4 particles with the Riesz repulsion 1/r⁹ in a periodic 3D cell

4 identical classical particles lie in a periodic cell of volume 4, which is the primitive cell of an fcc lattice. They and their images interact by v(r) = 1/r⁹. Enclose e₀, the least value of the energy per particle e.

Bounds, including those on the frustration, are rounded outwards (lower ones down, upper ones up). Gaps come from the printed bounds.

The edges are 1.782, 1.782, 1.782, and the wave exp(2πik·x) with indices (n₁ n₂ n₃) has k² = q/6.35, where q = 3n₁² + 3n₂² + 3n₃² − 2n₁n₂ − 2n₁n₃ − 2n₂n₃. Take Ewald's split v = s + w with s = ∫ exp(−τr²) τ^(7/2) dτ/Γ(9/2) over τ > π, and let a hat denote the Fourier transform. Then e = b + ½ Σ s(r) + ½ Σ m ŵ(k). The first sum is over a particle's partners and images, averaged over particles, and the second over k ≠ 0, with m = |Σ exp(2πik·x)|²/16. The constant is b = [ŵ(0) − w(0)]/2 = 0.82462723. Both sums are nonnegative, so e₀ ≥ 0.82.

A Bravais lattice fits if its reciprocal basis has integer indices with determinant ±4. The best found are:
basis | q | first three r (partners) | ½ Σ s | ½ Σ m ŵ | e, at most
(1 −1 0) (1 0 −1) (2 1 1) | 8, 8, 8 | 1.091 (8), 1.26 (6), 1.782 (12) | 1.2043708 | 0.2278490 | 2.2568471
(1 0 1) (1 2 1) (0 1 2) | 4, 8, 11 | 0.891 (2), 0.996 (4), 1.336 (4) | 3.89 | 0.46 | 5.18
(1 0 1) (1 2 1) (1 0 −1) | 4, 8, 8 | 0.891 (4), 1.26 (6), 1.543 (8) | 4.87 | 0.47 | 6.17
(1 0 0) (1 2 0) (1 0 2) | 3, 11, 11 | 0.891 (6), 1.543 (12), 1.782 (12) | 7.10 | 0.74 | 8.67
None of 304 numerical descents beats the first.

Following Delsarte and Yudin, move a function g(x) = Σ g_k cos(2πk·x)/4 from the first sum to the second. Both stay nonnegative if g lies below s summed over images and g_k ≥ −ŵ(k), and the bound rises by [g₀ − g(0)]/2. Linear programs find g, and Taylor bounds on boxes prove the inequality. Gaps are relative to the 1.43 between b and the upper bound. Unused waves have g_k = 0, so their ½ Σ m ŵ is dropped, which is listed for the best trial on the same scale. The relaxed (dual) optimum can give an unused wave an impossible m ≤ −0.002, and the first with k² < 5.5 is named.
q up to | waves | lower bound | gap | dropped | violated | seconds
4 | 14 | 2.027 | 16% | 16% | – | 0.08
12 | 58 | 2.25536 | 0.10% | 0.10% | – | 0.08 (second of two passes)
20 | 112 | 2.2567656 | 0.0057% | under 0.1% | – | 0.09
27 | 168 | 2.2568448 | 0.00016% | under 0.1% | – | 0.1 (second of two passes)
So 2.2568448 ≤ e₀ ≤ 2.2568471. The smallest gaps also reflect the solver's tolerance, which tightens from row to row.

Some waves of the best certificate, with m averaged over those related by symmetry (uncertified; 0 means zero within the solvers' tolerance):
indices | number | q | k | ŵ | ŵ + g_k | m, relaxed | m, trial
(1 1 1) | 8 | 3 | 0.687 | 0.696 | 0.663 | 0 | 0
(1 1 0) | 6 | 4 | 0.794 | 0.381 | 0.023 | 0 | 0
(2 1 1) | 12 | 8 | 1.122 | 0.0377 | 0 | 1 | 1
(2 2 1) | 24 | 11 | 1.316 | 0.00709 | 0.0028 | 0 | 0
(2 2 2) | 8 | 12 | 1.375 | 0.00409 | 0.012 | 0 | 0
(2 2 0) | 6 | 16 | 1.587 | 0.000466 | 0 | 1 | 1
(3 2 2) | 24 | 19 | 1.730 | 9.35×10⁻⁵ | 0.0028 | 0 | 0
(3 2 1) | 24 | 20 | 1.775 | 5.49×10⁻⁵ | 0.016 | 0 | 0
(3 3 2) | 24 | 24 | 1.944 | 6.61×10⁻⁶ | 0 | 1 | 1

The infinite fcc crystal has e = 2.2083911. This cell provably frustrates it, by between 0.0484 and 0.0485 per particle.